Is there a gap in a qubit chain with the moves 0111 ↔ 1011 and 1010 ↔ 1100?

Each site of an infinite chain has the states |0⟩, |1⟩, and H = Σhᵢ, where hᵢ acts on 4 consecutive sites as P₁ + P₂ + 2P₃, with orthogonal projectors on
P₁: 3|0111⟩ − 2|1011⟩
P₂: 2|1010⟩ − |1100⟩
P₃: the span of |0011⟩, |0100⟩, |1000⟩
Bound Δ, the infimum of the positive spectrum over all finite defects and domain walls between zero-energy states.

All bounds are rounded outwards (lower ones down, upper ones up). The percentage width comes from the printed bounds, as does the percentage after “at least”, which is rounded down.

The moves conserve the count N(1). Up to period 3, the repeating patterns on which no term acts are 0 and 1.

Upper bounds. H maps a finite defect in such patterns only to other shapes and positions of it, and any positive level among these is at least Δ (z is the Bloch phase per step, tried at ±1). A search of hundreds of defects for low levels gave these examples:
- …000 1 000… cannot move. On it H = 4.
- …111 000… and …111 01 000… form a closed class, which stays in place. On it 5H = [[11,−2], [−2,24]]. Here the lowest level is (35 − √185)/10 ≤ 2.140.
- …111 0 111… only hops, in steps of 1. On it 13H = 13 − 6z − 6z⁻¹. At z = 1 this is 1/13.

On 5 sites, h₁+h₂ splits the strings on which it acts into connected classes:
00011 (and 6 more with this spectrum): 2
00111 01011: [[35,−6], [−6,4]]/13, characteristic polynomial 13x² − 39x + 8, eigenvalues (39 − √1105)/26, (39 + √1105)/26
01000: 4
01010 01100 (and 3 more with this spectrum): [[4,−2], [−2,1]]/5, eigenvalues 0, 1
01111 10111 11011: [[9,−6,0], [−6,13,−6], [0,−6,4]]/13, eigenvalues 0, 7/13, 19/13
10100 11000: [[14,−2], [−2,11]]/5, eigenvalues 2, 3

On 7 sites, h₁+h₂+h₃+h₄ has these lowest classes:
0011010 0011100 0101010 0101100 0110010: [[182,−26,0,0,0], [−26,188,0,−30,0], [0,0,104,−26,−26], [0,−30,−26,33,0], [0,0,−26,0,13]]/65, characteristic polynomial 1625x⁵ − 13000x⁴ + 35385x³ − 36710x² + 10444x − 480, eigenvalues 0.0566, 0.352, 1.80, 2.49, …
0011110 0101110 0110110: [[35,−6,0], [−6,13,−6], [0,−6,4]]/13, characteristic polynomial 169x³ − 676x² + 575x − 32, eigenvalues 0.0598, 1.12, 2.82
the 10 strings connected to 0011111: eigenvalues 0.101, 0.471, 0.872, 1.06, …
0110101 0111001 1010101 1011001 1100101: [[52,−26,0,0,0], [−26,58,0,−30,0], [0,0,104,−26,−26], [0,−30,−26,33,0], [0,0,−26,0,13]]/65, characteristic polynomial x(1625x⁴ − 6500x³ + 8385x² − 3770x + 404), eigenvalues 0, 0.154, 0.648, 1.35, 1.85
0111010 0111100 1011010 1011100 1101010 1101100 1110010: [[97,−26,−30,0,0,0,0], [−26,58,0,−30,0,0,0], [−30,0,72,−26,0,0,0], [0,−30,−26,78,0,−30,0], [0,0,0,0,104,−26,−26], [0,0,0,−30,−26,33,0], [0,0,0,0,−26,0,13]]/65, eigenvalues 0, 0.137, 0.496, 1, 1.42, …

Lower bounds. Let εₘ be the least nonzero level of m consecutive terms with open ends. Terms more than 3 apart commute, so their products are ≥ 0, and ‖h‖ ≤ 2. Squaring the block and adding its translates, as Knabe did, then gives Δ ≥ (mεₘ − 3² × 2)/(m − 3), which no length below makes positive. More flexibly, a semidefinite program makes Σᵢⱼhᵢhⱼ/(m − |i − j|) − γΣhᵢ/m + Y⊗1 − 1⊗Y ≥ 0 on the block, where Y acts on the excited states of m − 1 terms, within each class of strings that they connect. Over all translates Y cancels and only distant products are missing, so H² ≥ γH and Δ ≥ γ.
m | largest matrix | εₘ ≥ | in the class of | unknowns in Y | γ | seconds
4 | 10 | 0.0566 | 0011010 | 72 | fails (≈ −0.66) | 0.1
5 | 15 | 0.0566 | 00110101 | 239 | fails (≈ −0.084) | 0.2
6 | 33 | 0.0701 | 001110101 | 775 | 0.0769230 | 2
7 | 54 | 0.0687 | 0011111010 | – | not run | 0.3
8 | 105 | 0.0653 | 00111111010 | – | not run | 0.4
9 | 187 | 0.0631 | 001111111010 | – | not run | 0.8

What mattered at m = 6. Each version of that inequality is limited by a worst block state (uncertified), whose products at distance 0, 1, … add up to about the best γ, in units of its energy. With Y = 0 it has 2, 9, 31, 9, 14, 35% of its energy on successive terms, whereas Y forces equal shares.
version | % of its energy in the leading parts of h | products by distance | γ
Y = 0 | P₁: 62, P₂: 29, P₃: 9 | 1.088, −0.367, −0.064, −1.289, 0.0004, ≈0 | none
no products beyond distance 3 | P₁: 100 | 1.0000, −0.9231, ≈0, ≈0 | 0.0769230
full | P₁: 100 | 1.0000, −0.9231, ≈0, ≈0, ≈0, ≈0 | 0.0769230

So 0.0769230 ≤ Δ ≤ 1/13, a width of under 0.001% of the upper bound. The level ε₉ ≤ 0.0632, with 1, 2, 6, 13, 16, 7, 43, ≈0, 12% of its energy on successive terms, lies at least 17% below Δ: the ends put it inside the bulk gap.